Extended Bose–Hubbard model on the two-leg ladder at filling 1/2

Each site of the infinite two-leg ladder holds any number of bosons, n = b†b. A site has 2 leg bonds and 1 rung bond.
H = −Σ_leg K_ij − ½ Σ_rung K_ij + 5 Σ_leg n_i n_j + (5/2) Σ_rung n_i n_j + Σ u_i, with K_ij = b_i†b_j + h.c. and u = 4n(n − 1).
Bound e, the lowest energy per site at mean density ⟨n⟩ = 1/2.

Bounds and percentage ranges are rounded outwards (lower ends down, upper ends up). Gaps and other percentages come from the printed numbers.

Anderson's bound writes H as a sum of overlapping cluster Hamiltonians h, each at least its lowest level. Single bonds need no chemical potential here. Each h conserves N = Σ n, so small N can be diagonalized (levels at or near the minimum are rounded down, to certified floors). For the tail of large N, h is bounded by a sum of one-site floors, since ±K_ij ≤ n_i + n_j, and n_i n_j ≥ 0.
A leg bond has h = −K₁₂ + 5n₁n₂ + 0.4(u₁ + u₂). On |1, 1⟩, |2, 0⟩ (symmetrized) it is [5, −2; −2, 3.2]. For N = 0…2 the lowest levels are 0, −1.0001, 1.907. For whole n the floor is 1.6n² − 2.6n ≥ 2n − 3 on each end, so h ≥ 2N − 6, which is at least 0 from N = 3 on.
A rung bond has 1/2 times the h of a leg bond.
So e ≥ −1.0001 + 1/2 × (−0.5001) ≥ −1.251.

For the star of bonds around a site, let h be 0.49u − 2.42n at the centre, plus the mean of 0.42u − 2n − K + 5n n_centre over its 2 leg neighbours, plus 0.09u − 0.46n − 0.25K + 1.25n n_centre for its rung neighbour. For N = 0…6 the lowest levels are 0, −2.736, −2.691, −2.7489, −2.43, −1.836, −1.03, and none is below −0.019 from there to N = 11. For whole n the floor is 1.96n² − 5.63n ≥ 2n − 7.42 on the centre, 0.84n² − 2.34n ≥ 2n − 5.46 on each of 2 tips and 0.36n² − 1.07n ≥ 2n − 6.52 on one tip, so h ≥ 2N − 24.86, which is at least −0.86 from N = 12 on. The stars add up to H with u replaced by u − 4.88n, so e ≥ 2.44 − 2.7489 ≥ −0.309.

Trial states bound e from above. The best Gutzwiller product of one-site states that was found has n = 0 on 2 of 4 sites, and n = 1 on 2 of 4 sites. On-site energy 0, neighbours' interaction 0 and hopping 0 give, allowing 0.001 for rounding errors, e ≤ 0.001. Products of clusters of 2 sites, holding 1/2 of the leg bonds, give −0.066. Matrix-product states of bond dimension 2, 4, 8 and 12 give −0.080, −0.151, −0.160 and −0.161.

In the table, a cluster's bonds first have equal weights within a class, each with its share of its ends. Then each u, n, K_ij and n_i n_j gets its own weight. The chemical potential is optimized for every entry. Sectors up to the listed N are certified one by one, on symmetric states, which hold the lowest level by Perron–Frobenius. A double star is a bond and every bond that touches it. 'With all neighbours' adds every adjacent site, and all bonds among them. A ball of radius 2 has the sites within two steps of one, and their bonds. An asterisk means that the tail's floor is reached, so a higher N could do better. Gaps from the reweighted bounds to −0.161 are relative to T = 0.360, the size of the hopping energy in the matrix-product state.
clusters | sites | N ≤ | states in the largest sector | e ≥ (equal) | e ≥ (reweighted) | gap | seconds
bonds | 2, 2 | 24 | 13 | −1.251 | −1.251 | 303% | 0.1
stars | 4 | 12 | 252 | −0.303 | −0.303 | 39% | 0.6
4-rings | 4 | 6 | 24 | −0.766 | −0.766 | 168% | 0.04
double stars | 6, 6 | 18 | 16852 | −0.308 | −0.257 | 27% | 10
two 4-rings on one bond | 6 | 18 | 8536 | −0.333 | −0.273 | 31% | 4
bonds with all neighbours | 6, 6 | 18 | 16852 | −0.374 | −0.257 | 27% | 10
balls of radius 2 | 8 | 17 | 173547 | −0.310* | −0.214* | 15% | 150
4-rings with all neighbours | 8 | 17 | 86526 | −0.293* | −0.227* | 18% | 44

For the balls of radius 2, leaving the weights of n, of u or of the bonds unoptimized gives −0.230, −0.226 or −0.247. With all weights free, also making equivalent sites agree on every P(n) up to n = 4 gives −0.206. Thus −0.206 ≤ e ≤ −0.161, and the Gutzwiller bound is too high by 45% to 58% of T.

With the hopping scaled by s, using reweighted stars:
s | e ≥ | Gutzwiller e ≤ | its largest |⟨b⟩|
1/4 | −0.019 | 0.001 | 0
1/2 | −0.074 | 0.001 | 0
3/4 | −0.169 | 0.001 | 0
5/4 | −0.474 | 0.001 | 0.01
3/2 | −0.704 | −0.003 | 0.38
2 | −1.299 (limited by the tail) | −0.333 | 0.72
As e is concave in s, the true hopping energy at s = 1 is at least (−0.704 + 0.161)/0.5 = −1.086 and at most (−0.161 + 0.019)/0.75 < −0.189.